Forces and potentials from energy bounds for ¹A₁, ³B₂ and ¹B₂ in Li₂⁴⁺ beside a charge −1 (equilateral triangle, R = 0.6 bohr)

Two electrons move in the continuum around fixed point charges: Li(1), Li(2) and X form an equilateral triangle of side R, where R = 0.6. In atomic units Ĥ = h₁ + h₂ + 1/r₁₂, with h = −∇²/2 − 3/r_Li(1) − 3/r_Li(2) + 1/r_X. Energies omit the Coulomb energy among the centres, −2·3/0.6 + 9/0.6 = 5. The point group is C2v, with Li(1) at (0, 0.30, −0.07), Li(2) at (0, −0.30, −0.07) and X at (0, 0, 0.45). In each of the sectors ¹A₁ (totally symmetric), ³B₂ (transforming like y) and ¹B₂, the levels are E₀ ≤ E₁ ≤ …, with each multiplet counted once. What does an enclosure of E₀ prove about the exact state?

Bounds are rounded outwards (lower ones and ρ down, upper ones up), and the factor 2λ + 2c − s is rounded up. Relative widths come from the printed numbers.

Certified lower bounds on the levels of h include −8.742 (1a₁), −4.576 (1b₂), −2.803 (2a₁), −2.477 (3a₁), −1.698 (2b₂) and −1.405 (3b₂). Their sums bound the levels of Ĥ, as the repulsion is positive. Bazley's projection, 1/r₁₂ ≥ (Q r₁₂ Q)⁻¹ with Q spanned by the pairs of 38 orbitals, restores part of it:

sector | some low configurations without repulsion | Bazley's E₀ ≥ | Bazley's E₁ ≥
¹A₁ | (1a₁)² −17.484, 1a₁ 2a₁ −11.545, 1a₁ 3a₁ −11.219 | −15.680 | −10.623
³B₂ | 1a₁ 1b₂ −13.318, 1a₁ 2b₂ −10.440, 1a₁ 3b₂ −10.147 | −12.182 | −9.911
¹B₂ | 1a₁ 1b₂ −13.318, 1a₁ 2b₂ −10.440, 1a₁ 3b₂ −10.147 | −11.655 | −9.857

A normalized ψ of K correlated Gaussians has λ = ⟨Ĥ⟩ and r = (Ĥ − λ)ψ. Even with half its kinetic energy, h is certified to stay above −13.7. So with T the electrons' kinetic energy and any s > 0, Ĥ + c ≥ (T + s)/2 for c = 27.4 + s/2. Given ρ ≤ E₁ and μ ≥ ⟨r|(Ĥ + c)⁻¹|r⟩, the weighted Temple inequality bounds λ − E₀ by ε = μ(ρ + c)/(ρ − λ). Where Bazley's bound on E₀ is closer, ε is the distance to that. The part χ of ψ orthogonal to the exact state lies above ρ and has ⟨χ|Ĥ − E₀|χ⟩ ≤ ε, so ‖χ‖² ≤ b = ε/(ρ − λ) and ⟨χ|T|χ⟩ ≤ τ = 2ε + (2λ + 2c − s)b. By hydrogen's inequality ⟨χ|1/r|χ⟩ ≤ ‖χ‖‖∇χ‖, its 1/r₁₂ is at most √(bτ), and its Σ1/r over both electrons twice that. For an operator A ≥ 0, √⟨A⟩ obeys the triangle inequality, so the exact mean lies between the two values (√⟨ψ|A|ψ⟩ ± √⟨χ|A|χ⟩)², once the larger is divided by 1 − b. Each step is rounded outwards, with μ covering the rounding of λ, and each ± has one more unit in its last digit for the rounding of the root before it.

¹A₁ has ρ = −10.623, s = 5 and c = 29.9. Some smaller bases give:

K | λ | μ | ε | b | τ | √(T in ψ) ± √τ | exact T
32 | −15.54713 | 0.00147 | 0.00576 | 0.00117 | 0.0393 | 3.198 ± 0.200 | [8.9, 11.6]
64 | −15.547624 | 0.000164 | 0.000642 | 0.000131 | 0.00440 | 3.1978 ± 0.0665 | [9.80, 10.66]
128 | −15.5476771 | 1.71×10⁻⁵ | 0.0000670 | 1.37×10⁻⁵ | 0.000459 | 3.1978 ± 0.0216 | [10.08, 10.37]

At K = 256 (64 s), λ = −15.5476822 and μ = 2.85×10⁻⁶. Rounding up, ε = 0.0000112, b = 0.0000112/4.9246822 = 2.28×10⁻⁶, τ = 2·0.0000112 + 23.71·2.28×10⁻⁶ = 7.65×10⁻⁵ and √(bτ) = 1.33×10⁻⁵.

A | mean in ψ | its root ± √(bound in χ) | exact mean | relative width
T | 10.226005 | 3.19781 ± 0.00876 | [10.17, 10.29] | 1.2%
1/r₁₂ | 1.824809 | 1.35085 ± 0.00366 | [1.814, 1.835] | 1.2%
Σ1/r_Li(1) | 5.126743 | 2.26423 ± 0.00517 | [5.103, 5.151] | 0.94%
Σ1/r_X | 3.161962 | 1.77819 ± 0.00517 | [3.143, 3.181] | 1.2%

³B₂ has ρ = −9.911, s = 5 and c = 29.9. Some smaller bases give:

K | λ | μ | ε | b | τ | √(T in ψ) ± √τ | exact T
32 | −12.1550 | 0.00226 | 0.0202 | 0.00901 | 0.316 | 3.349 ± 0.564 | [7.7, 15.5]
64 | −12.15582 | 0.000239 | 0.00213 | 0.000949 | 0.0332 | 3.349 ± 0.184 | [10.0, 12.5]
128 | −12.155909 | 2.71×10⁻⁵ | 0.000242 | 0.000108 | 0.00378 | 3.3488 ± 0.0616 | [10.80, 11.64]

At K = 256 (61 s), λ = −12.1559172 and μ = 6.09×10⁻⁶. Rounding up, ε = 0.0000543, b = 0.0000543/2.2449172 = 2.42×10⁻⁵, τ = 2·0.0000543 + 30.49·2.42×10⁻⁵ = 0.000847 and √(bτ) = 0.000144.

A | mean in ψ | its root ± √(bound in χ) | exact mean | relative width
T | 11.21474 | 3.3488 ± 0.0293 | [11.01, 11.42] | 3.7%
1/r₁₂ | 1.12166 | 1.0591 ± 0.0121 | [1.096, 1.148] | 4.6%
Σ1/r_Li(1) | 4.54985 | 2.1330 ± 0.0171 | [4.47, 4.63] | 3.5%
Σ1/r_X | 2.80678 | 1.6753 ± 0.0171 | [2.74, 2.87] | 4.6%

¹B₂ has ρ = −9.857, s = 5 and c = 29.9. Some smaller bases give:

K | λ | μ | ε | b | τ | √(T in ψ) ± √τ | exact T
32 | −11.5358 | 0.00400 | 0.0478 | 0.0285 | 1.00 | 3.15 ± 1.01 | [4, 18]
64 | −11.53739 | 0.000414 | 0.00494 | 0.00294 | 0.104 | 3.148 ± 0.324 | [7.9, 12.1]
128 | −11.537531 | 5.97×10⁻⁵ | 0.000713 | 0.000425 | 0.0150 | 3.148 ± 0.124 | [9.1, 10.8]

At K = 256 (64 s), λ = −11.537549 and μ = 9.36×10⁻⁶. Rounding up, ε = 0.000112, b = 0.000112/1.680549 = 6.67×10⁻⁵, τ = 2·0.000112 + 31.73·6.67×10⁻⁵ = 0.00235 and √(bτ) = 0.000396.

A | mean in ψ | its root ± √(bound in χ) | exact mean | relative width
T | 9.91297 | 3.1485 ± 0.0486 | [9.60, 10.23] | 6.4%
1/r₁₂ | 1.57029 | 1.2531 ± 0.0200 | [1.52, 1.63] | 7.0%
Σ1/r_Li(1) | 4.29138 | 2.0716 ± 0.0283 | [4.17, 4.41] | 5.6%
Σ1/r_X | 2.72748 | 1.6515 ± 0.0283 | [2.63, 2.83] | 7.3%

The total energy E is E₀ ∈ [λ − ε, λ] plus the centres' own 5. The virial theorem gives the force on a uniform stretch, −R dE/dR = E + ⟨T⟩:

state | E | E + ⟨T⟩ | dE/dR | the frame tends to
¹A₁ | [−10.5477, −10.5476] | [−0.3777, −0.2576] | [0.42, 0.63] | shrink
³B₂ | [−7.1560, −7.1559] | [3.8540, 4.2641] | [−7.11, −6.42] | expand
¹B₂ | [−6.5377, −6.5375] | [3.0623, 3.6925] | [−6.2, −5.1] | expand

The exact means are ordered (with overlapping ones in braces) as follows.
T: {¹B₂, ¹A₁} < ³B₂
1/r₁₂: ³B₂ < ¹B₂ < ¹A₁
Σ1/r_Li(1): ¹B₂ < ³B₂ < ¹A₁
Σ1/r_X: {¹B₂, ³B₂} < ¹A₁